Second-order perturbation theory made rigorous: a lower bound on the ⁴S° energy of Sr³³⁺

In Sr³³⁺, N = 5 electrons move around a fixed nucleus of charge Z = 38. In atomic units their nonrelativistic Hamiltonian is H = Σ h_i + Σ 1/r_ij, with h = −½∇² − Z/r and the second sum over the 10 pairs. We bound E, the lowest energy with total spin S = 3/2, orbital angular momentum L = 0 and odd parity, in the continuum and not just in a basis set. H conserves those and the z components of S and L, so we fix them all. States and levels of H always mean those of this sector. Working is shown rounded, but the final bounds have been verified in interval arithmetic from the exact integrals. Bounds on E are rounded outwards, and the windows between them come from the printed numbers. Some other working uses unrounded values, so its last digits may not match, and a number printed as zero may only be small.

Shells and pairs
The levels of h are −Z²/2n², which is −722 for the K shell (1s) and −180.5 for the L shell (2s and 2p). Call everything orthogonal to them external, or X. There h ≥ −Z²/18 = −80.2. The lowest occupation of the shells is K²L³, with a one-electron energy of −(11/8)Z² = −1985.5. Its only ⁴S° term comes from the configuration 1s² 2p³. Call it Φ. Here are the hydrogenic pair states ψ, with the mean number of pairs that Φ has in each. The last column is the squared norm of the part of ψ/r₁₂ in which both electrons are external.
pair | number | ⟨r₁₂⟩ | ⟨1/r₁₂⟩ | both external
1s² ¹S | 1 | 0.05757 | 23.75 | 277
1s2s ¹S | 0 | 0.1624 | 8.809 | –
1s2s ³S | 0 | 0.1648 | 7.141 | –
1s2p ¹P° | 3/2 | 0.1344 | 9.875 | 27.3
1s2p ³P° | 9/2 | 0.1416 | 8.578 | 6.33
2s² ¹S | 0 | 0.2228 | 5.715 | –
2s2p ¹P° | 0 | 0.1770 | 7.273 | –
2s2p ³P° | 0 | 0.2344 | 5.047 | –
2p² ¹S | 0 | 0.1798 | 8.238 | –
2p² ³P | 3 | 0.1900 | 6.234 | 5.21
2p² ¹D | 0 | 0.1859 | 7.036 | –
The pairs 2s² ¹S and 2p² ¹S have the same symmetry. The element between them is 0.04968 for r₁₂.

The upper bound
Summed over the pairs, the repulsion is 23.75 + (3/2)·9.875 + (9/2)·8.578 + 3·6.234 = 95.9, so the hydrogenic state has the energy −1889.6. With Z − q in place of Z in its orbitals, it has −(11/8)(Z² − q²) + 2.523(Z − q). That is least at q = 0.917, and gives E ≤ −1890.7. Hydrogenic orbitals with the separate charges 37.6 for 1s and 35.7 for 2p give E ≤ −1891.7.

Floors under the other states
Bazley's inequality says that 1/r₁₂ ≥ Π(Π r₁₂ Π)⁻¹Π for any projector Π on pair states. For each pair we may choose Π according to where the other electrons are, since that commutes with everything that acts on the pair. Take Π to project on the KK, KL or LL pair states, whichever makes the number of K electrons 2. The resulting Hamiltonian conserves the occupation of the shells. With two K electrons, each pair within the K and L shells keeps a repulsion of 1/⟨r₁₂⟩. The exception is 2s² ¹S with 2p² ¹S, whose 2 × 2 matrix has to be inverted. That gives them 4.784 and 5.927, with −1.322 between them. All other pairs keep nothing.

In K²L²X, the K and L electrons must have spin 1. Of such terms, 1s² 2s 2p ³P° keeps the least repulsion, 17.37 + (1/2)·6.158 + (3/2)·6.069 + (1/2)·7.439 + (3/2)·7.061 + 4.267 = 48.1. In the same way, each other occupation that occurs in the sector has a floor under its energy.
occupation | one-electron energy ≥ | lowest term | repulsion kept | floor
K²L²X | −1885.2 | 1s² 2s 2p ³P° | 48.1 | −1837.1
K²LX² | −1784.9 | 1s² 2s ²S | 29.6 | −1755.4
KL⁴ | −1444.0 | – | 0 | −1444.0
KL³X | −1343.7 | – | 0 | −1343.7
KL²X² | −1243.4 | – | 0 | −1243.4
L⁵ | −902.5 | – | 0 | −902.5
L⁴X | −802.2 | – | 0 | −802.2
L³X² | −701.9 | – | 0 | −701.9
Of the remaining occupations that symmetry doesn't rule out, K²X³ has the lowest floor, −1667.3.
Φ itself keeps a repulsion of 76.1, for an energy of −1909.4. So far, then, E ≥ −1909.5.

Treating Φ exactly
We needn't give up any repulsion in Φ. Let μ = ⟨Φ|H|Φ⟩ = −1889.6, and let R = (H − μ)Φ be the residual. Divide the states orthogonal to Φ into parts, such that H is at least the operator that equals μ + g_c on part c, and let w_c be the squared norm of R in that part. For a state aΦ + Σ χ_c, completing the square in each χ_c gives
⟨H − μ + x⟩ ≥ x|a|² + Σ [2 Re(a⟨χ_c|R⟩) + (x + g_c)|χ_c|²] ≥ [x − Σ w_c/(x + g_c)]|a|².
So E ≥ μ − x whenever every x + g_c is positive and x ≥ Σ w_c/(x + g_c). This is the Feshbach–Schur, or Löwdin, bound. Each gap g_c is a floor less μ.

Since Φ is an eigenstate of Σ h_i, R is just the part of (Σ 1/r_ij)Φ that is orthogonal to Φ. Its weight in KL²X² is (3/2)·27.3 + (9/2)·6.33 = 69.4. Its weight in K²L²X can be estimated from the spherical mean Y(r) of the potential that an outer electron feels from the others. The external part of Y times its orbital has a squared norm of ⟨Y²⟩ less the part within K and L, which is 1180 − 1041 = 139 for 2p. That adds up to 417 over the outer electrons, and with exchange and the other moves it is 331. Its whole squared norm is the variance σ² = 884, and the lowest gap is g = 52.5. Temple's inequality would give x = σ²/g = 16.8. Our inequality with a single part needs x(x + 52.5) = 884, or x = 13.4. But not all of R lies at the lowest floor. With one part for each occupation, x = 6.4:
part | weight w | gap g | w/(x + g)
K²L²X | 331 | 52.5 | 5.6
K²LX² | 15.6 | 134.2 | 0.1
KL⁴ | 54.0 | 445.6 | 0.1
KL³X | 124 | 545.9 | 0.2
KL²X² | 69.4 | 646.2 | 0.1
L⁵ | 0.696 | 987.1 | 0.0
L⁴X | 12.5 | 1087 | 0.0
L³X² | 277 | 1188 | 0.2

Step 1
We can divide a part further by the hydrogenic shell n of its external electrons, counting the continuum as n = ∞. Beyond shell n, each has h ≥ −Z²/2(n + 1)². At each step we try separating the next shell wherever we can, as far as n = 4 for one external electron and n = 3 for two.

The Hamiltonian H′ behind the floors discards D = H − H′ ≥ 0, whose mean in Φ is Δ = 95.9 − 76.1 = 19.8. With P = |Φ⟩⟨Φ|, our bound amounts to dropping (1 − P)D(1 − P). If we drop (1 − τP)D(1 − τP) instead, R is multiplied by τ, and Φ loses (1 − τ)²Δ. Writing s = Σ w_c/(x + g_c), the condition becomes x ≥ (1 − τ)²Δ + τ²s, which at the best τ is x ≥ sΔ/(s + Δ).

Of the six divisions that we try, we list the best two.
try | x falls by
separate n = 3 in K²L²X | 1.3
separate n = 3 in K²LX² | 0.0
use the discarded repulsion | 1.5
So we use the discarded repulsion. Then x = 4.9, with s = 6.6.

Step 2
Of the six divisions that we try, we list the best three.
try | x falls by
separate n = 3 in K²L²X | 0.9
separate n = 3 in K²LX² | 0.0
separate n = 3 in L³X² | 0.0
So we separate n = 3 in K²L²X. Then x = 4.1, with:
part | weight w | gap g | w/(x + g)
K²L²X with n = 3 for X | 106 | 52.5 | 1.9
K²L²X with n ≥ 4 for X | 225 | 87.6 | 2.5

Step 3
The floors don't need any repulsion in Φ. So where Π would put a pair's electron back in the L shell to make K²L³, we can instead project on pairs with that electron in shell n = 3. The largest eigenvalue of r₁₂ is under 13.62/Z with a K partner and 16.81/Z with an L partner, so that shell's floor in K²L²X rises by 38(2/13.62 + 2/16.81) = 10.1. But Φ then keeps only its KK repulsion, so Δ grows to 78.5.

Of the six divisions that we try, we list the best three.
try | x falls by
separate n = 4 in K²L²X | 0.2
separate n = 3 in K²LX² | 0.0
separate n = 3 in L³X² | 0.0
let the n = 3 electron of K²L²X feel the repulsion | −0.5
We keep a try only if it lowers x by at least 0.2, before rounding. Here none does, so we stop.

The proof
Take x = 4.1. The lowest gap of any state is 52.5, so every x + g_c is positive, and Σ w_c/(x + g_c) = 105.64/56.645 + 224.98/91.742 + 15.627/138.34 + 53.968/449.73 + 124.15/550.01 + 69.377/650.29 + 0.69559/991.23 + 12.540/1091.5 + 276.65/1191.8 = 5.13. With Δ = 19.77, that makes sΔ/(s + Δ) = 4.07 ≤ x. So E ≥ μ − 4.1, with μ ≥ −1889.7.

Result
−1893.8 ≤ E ≤ −1891.7. The window of 2.1 is 2.2% of the hydrogenic state's repulsion, where Bazley's inequality alone left 17.8. For comparison, we try the hydrogenic states of six other terms, each at its best q. Two come out at least 0.1 below our window, and the higher of those is 1s² 2s 2p² ⁴P. It has a repulsion of 2.390Z, so with q = 0.869 its energy is at most −1895.7. That proves that the lowest ⁴S° state lies at least 1.9 above the lowest ⁴P state.